Building Bazley's bound for ¹A₁′, ³E′ and ¹E′ in He₃H⁵⁺ (centred triangle, R = 2.5 bohr)

Two electrons move in the continuum around fixed nuclei: He(1), He(2) and He(3) form an equilateral triangle, at a distance R from H at its centre, where R = 2.5. In atomic units Ĥ = h₁ + h₂ + 1/r₁₂, with h = −∇²/2 − 1/r_H − 2/r_He(1) − 2/r_He(2) − 2/r_He(3). Energies omit the nuclear repulsion, 3·2/2.5 + 3·4/4.33 ≈ 5.171. The point group is D3h, with H at (0, 0, 0), He(1) at (2.50, 0, 0), He(2) at (−1.25, 2.17, 0) and He(3) at (−1.25, −2.17, 0). In each of the sectors ¹A₁′ (totally symmetric), ³E′ (transforming like x) and ¹E′, the levels are E₀ ≤ E₁ ≤ …, with each multiplet counted once. Which configurations carry the lower bound on E₀?

Bounds are rounded outwards (lower ones down, upper ones up), and M's diagonal is rounded up with a margin. Gaps and percentages come from the printed numbers.

The states of h below −1.14 are counted by the eigenvalues above 1 of its Birman–Schwinger kernel. Expanding that in 2024 Sturmians, with a bound on the rest, shows that eigenvalue number 24 is at most 0.978, so there are only 23: 5×a₁′ + 5×e′ + 3×a₂″ + 2×e″ + a₂′. Gaussian orbitals |i⟩ approximate those, and 2×e′ + e″ + a₁′ + a₂′ more, marked °, allow for correlation. Bounds on their residuals prove h ≥ Σ eᵢ|i⟩⟨i| − 1.14(1 − P), where P projects on all 31. These are the main ones used below, with their radius about the centre of charge, their mean inverse distance from each kind of centre (which shows where they sit) and their e:

orbital | √⟨r²⟩ | ⟨1/r_H⟩ | ⟨1/r_He(1)⟩ | e
1a₁′ | 2.46 | 0.48 | 0.77 | −3.378
1e′ | 2.56 | 0.42 | 0.82 | −3.336
2a₁′ | 1.57 | 1.16 | 0.47 | −2.704
2e′ | 2.4 | 0.52 | 0.41 | −1.985
3e′ | 3.1 | 0.44 | 0.39 | −1.602
1a₂′ | 3.2 | 0.34 | 0.38 | −1.528
5a₁′ | 3.8 | 0.45 | 0.34 | −1.395
6e′° | 3.3 | 0.38 | 0.46 | −1.027

Without repulsion a configuration has its bare energy, the sum of its e. A state with an electron outside P is only known to lie above −3.378 − 1.14 = −4.518, a ceiling on every bound from these orbitals. Bazley's projection restores part of the repulsion: by Cauchy–Schwarz, 1/r₁₂ is at least the operator that is (Q r₁₂ Q)⁻¹ on a set Q of configurations and 0 elsewhere, so that replacement lowers every level. A bound is set either by an eigenvalue of the matrix inside Q or by something left outside. Q starts from the lowest configuration. Each later step adds the lowest one outside if that holds the bound down, and otherwise the one that gains most at that step. The first few give a certificate: with their bare energies D on a diagonal and a rounded matrix M ≥ Q r₁₂ Q, completing squares in D + M⁻¹ − x leaves as many negative ones as there are eigenvalues below x. That is done with the exact M⁻¹ and shown rounded, without terms under 0.0005, and rounding M and x can leave it a little below the table's row for the same configurations. The conclusions use each table's last row, and not these short certificates.

¹A₁′ has 6·7/2 (a₁′⊗a₁′) + 7·8/2 (e′⊗e′) + 3·4/2 (a₂″⊗a₂″) + 3·4/2 (e″⊗e″) + 2·3/2 (a₂′⊗a₂′) = 64 configurations. From above, 256 correlated Gaussians give −6.4758, which leaves 0.2802 to recover from bare (1a₁′)².

added to Q | its bare energy | bound set by | E₀ ≥ | recovered
(1a₁′)² | −3.378 − 3.378 = −6.756 | (1e′)² | −6.672 | 30.0%
(1e′)² | −3.336 − 3.336 = −6.672 | Q's matrix | −6.488 | 95.6%
1a₁′ 2a₁′ | −3.378 − 2.704 = −6.082 | Q's matrix | −6.484 | 97.1%
1e′ 3e′ | −3.336 − 1.602 = −4.938 | Q's matrix | −6.484 | 97.1%
1a₁′ 5a₁′ | −3.378 − 1.395 = −4.773 | Q's matrix | −6.483 | 97.4%
1e′ 6e′° | −3.336 − 1.027 = −4.363 | Q's matrix | −6.483 | 97.4%
1e′ 2e′ | −3.336 − 1.985 = −5.321 | Q's matrix | −6.482 | 97.8%
all 64 |  | Q's matrix | −6.481 | 98.1%

For the first three, with x = −6.486:

rows of M | rows of M⁻¹, to four decimals | diagonal of D + M⁻¹ − x
3.13  −1.40  0.30 | 0.4490  0.2934  0.0178 | 0.1790
−1.40  2.18  −0.62 | 0.2934  0.6832  0.1266 | 0.4972
0.30  −0.62  2.65 | 0.0178  0.1266  0.4050 | 0.8090

The quadratic form is about 0.809(v₃ + 0.022v₁ + 0.157v₂)² + 0.477(v₂ + 0.609v₁)² + 0.0017v₁². Outside Q nothing is below (2a₁′)² at −5.408, so E₀ ≥ −6.486, against the table's −6.484. Ignoring everything outside Q, (1a₁′)² alone, with its own ⟨r₁₂⟩, would give the false −6.756 + 1/3.116 ≈ −6.435. Using only M's diagonal would give −6.437, which is 0.0388 above the upper bound.

³E′ has 6·7 (a₁′⊗e′) + 7·6/2 (e′⊗e′) + 7·2 (e′⊗a₂′) + 3·3 (a₂″⊗e″) + 3·2/2 (e″⊗e″) = 89 configurations. From above, 256 correlated Gaussians give −6.4628, which leaves 0.2512 to recover from bare 1a₁′ 1e′.

added to Q | its bare energy | bound set by | E₀ ≥ | recovered
1a₁′ 1e′ | −3.378 − 3.336 = −6.714 | Q's matrix | −6.474 | 95.5%
1e′ 2a₁′ | −3.336 − 2.704 = −6.040 | Q's matrix | −6.472 | 96.3%
1a₁′ 3e′ | −3.378 − 1.602 = −4.980 | Q's matrix | −6.470 | 97.1%
1e′ 2e′ | −3.336 − 1.985 = −5.321 | Q's matrix | −6.470 | 97.1%
1e′ 5a₁′ | −3.336 − 1.395 = −4.731 | Q's matrix | −6.469 | 97.5%
1a₁′ 6e′° | −3.378 − 1.027 = −4.405 | Q's matrix | −6.469 | 97.5%
1e′ 1a₂′ | −3.336 − 1.528 = −4.864 | Q's matrix | −6.469 | 97.5%
all 89 |  | Q's matrix | −6.468 | 97.9%

For the first three, with x = −6.472:

rows of M | rows of M⁻¹, to four decimals | diagonal of D + M⁻¹ − x
4.18  −0.51  −0.32 | 0.2457  0.0410  0.0187 | 0.0037
−0.51  2.94  0.26 | 0.0410  0.3491  −0.0214 | 0.7811
−0.32  0.26  3.63 | 0.0187  −0.0214  0.2787 | 1.7707

The quadratic form is about 1.771(v₃ + 0.011v₁ − 0.012v₂)² + 0.781(v₂ + 0.053v₁)² + 0.0013v₁². Outside Q nothing is below 1a₁′ 2e′ at −5.363, so E₀ ≥ −6.472, against the table's −6.470.

¹E′ has 6·7 (a₁′⊗e′) + 7·8/2 (e′⊗e′) + 7·2 (e′⊗a₂′) + 3·3 (a₂″⊗e″) + 3·4/2 (e″⊗e″) = 99 configurations. From above, 256 correlated Gaussians give −6.4409, which leaves 0.2731 to recover from bare 1a₁′ 1e′.

added to Q | its bare energy | bound set by | E₀ ≥ | recovered
1a₁′ 1e′ | −3.378 − 3.336 = −6.714 | (1e′)² | −6.672 | 15.4%
(1e′)² | −3.336 − 3.336 = −6.672 | Q's matrix | −6.451 | 96.3%
1a₁′ 2e′ | −3.378 − 1.985 = −5.363 | Q's matrix | −6.450 | 96.7%
1e′ 2a₁′ | −3.336 − 2.704 = −6.040 | Q's matrix | −6.449 | 97.0%
1e′ 3e′ | −3.336 − 1.602 = −4.938 | Q's matrix | −6.448 | 97.4%
1e′ 2e′ | −3.336 − 1.985 = −5.321 | Q's matrix | −6.448 | 97.4%
1e′ 1a₂′ | −3.336 − 1.528 = −4.864 | Q's matrix | −6.447 | 97.8%
all 99 |  | Q's matrix | −6.446 | 98.1%

For the first three, with x = −6.451:

rows of M | rows of M⁻¹, to four decimals | diagonal of D + M⁻¹ − x
2.19  −1.45  0.13 | 0.6489  0.2906  0.0018 | 0.3859
−1.45  3.24  −0.31 | 0.2906  0.4417  0.0317 | 0.2207
0.13  −0.31  3.13 | 0.0018  0.0317  0.3226 | 1.4106

The quadratic form is about 1.411(v₃ + 0.001v₁ + 0.022v₂)² + 0.386(v₁ + 0.753v₂)² + 0.0013v₂². Outside Q nothing is below 1e′ 2a₁′ at −6.040, so E₀ ≥ −6.451, against the table's −6.450. Ignoring everything outside Q, 1a₁′ 1e′ alone, with its own ⟨r₁₂⟩, would give the false −6.714 + 1/2.184 ≈ −6.256. Using only M's diagonal would give −6.363, which is 0.0779 above the upper bound.

Taking out of the full Q every configuration with an orbital of one symmetry lowers the bounds by:

orbitals | ¹A₁′ | ³E′ | ¹E′
a₁′ | 0.275 (to bare (1a₁′)²) | 0.246 (to bare 1a₁′ 1e′) | 0.268 (to bare 1a₁′ 1e′)
e′ | 0.191 (to bare (1e′)²) | 0.246 (to bare 1a₁′ 1e′) | 0.268 (to bare 1a₁′ 1e′)
a₂″ | under 0.001 | under 0.001 | under 0.001
e″ | under 0.001 | under 0.001 | under 0.001
a₂′ | under 0.001 | under 0.001 | under 0.001

The full bounds took 19 s. In the vector that attains each (uncertified), the slack comes from the projected repulsion and from replacing h by e. Those two parts reach from the unrounded bound up to that vector's own true energy, and so need not add up to the gap to the Gaussians' upper bound. That gap is also given relative to the ionization energy (the ion's ground energy, from a separate trial function, less this level's upper bound: −3.376 + 6.475 = 3.099 for ¹A₁′, −3.376 + 6.462 = 3.086 for ³E′, −3.376 + 6.440 = 3.064 for ¹E′).

sector | leading weights | true − projected repulsion | ⟨h₁ + h₂⟩ − bare | gap
¹A₁′ | (1a₁′)² 0.721, (1e′)² 0.274, 1a₁′ 2a₁′ 0.0043 | 0.2504 − 0.2488 = 0.0016 | 0.0035 | 0.0052 (0.17%)
³E′ | 1a₁′ 1e′ 0.996, 1e′ 2a₁′ 0.0030, 1e′ 2e′ 0.00018 | 0.2450 − 0.2439 = 0.0011 | 0.0035 | 0.0052 (0.17%)
¹E′ | (1e′)² 0.633, 1a₁′ 1e′ 0.365, 1e′ 2a₁′ 0.00089 | 0.2415 − 0.2403 = 0.0012 | 0.0036 | 0.0051 (0.17%)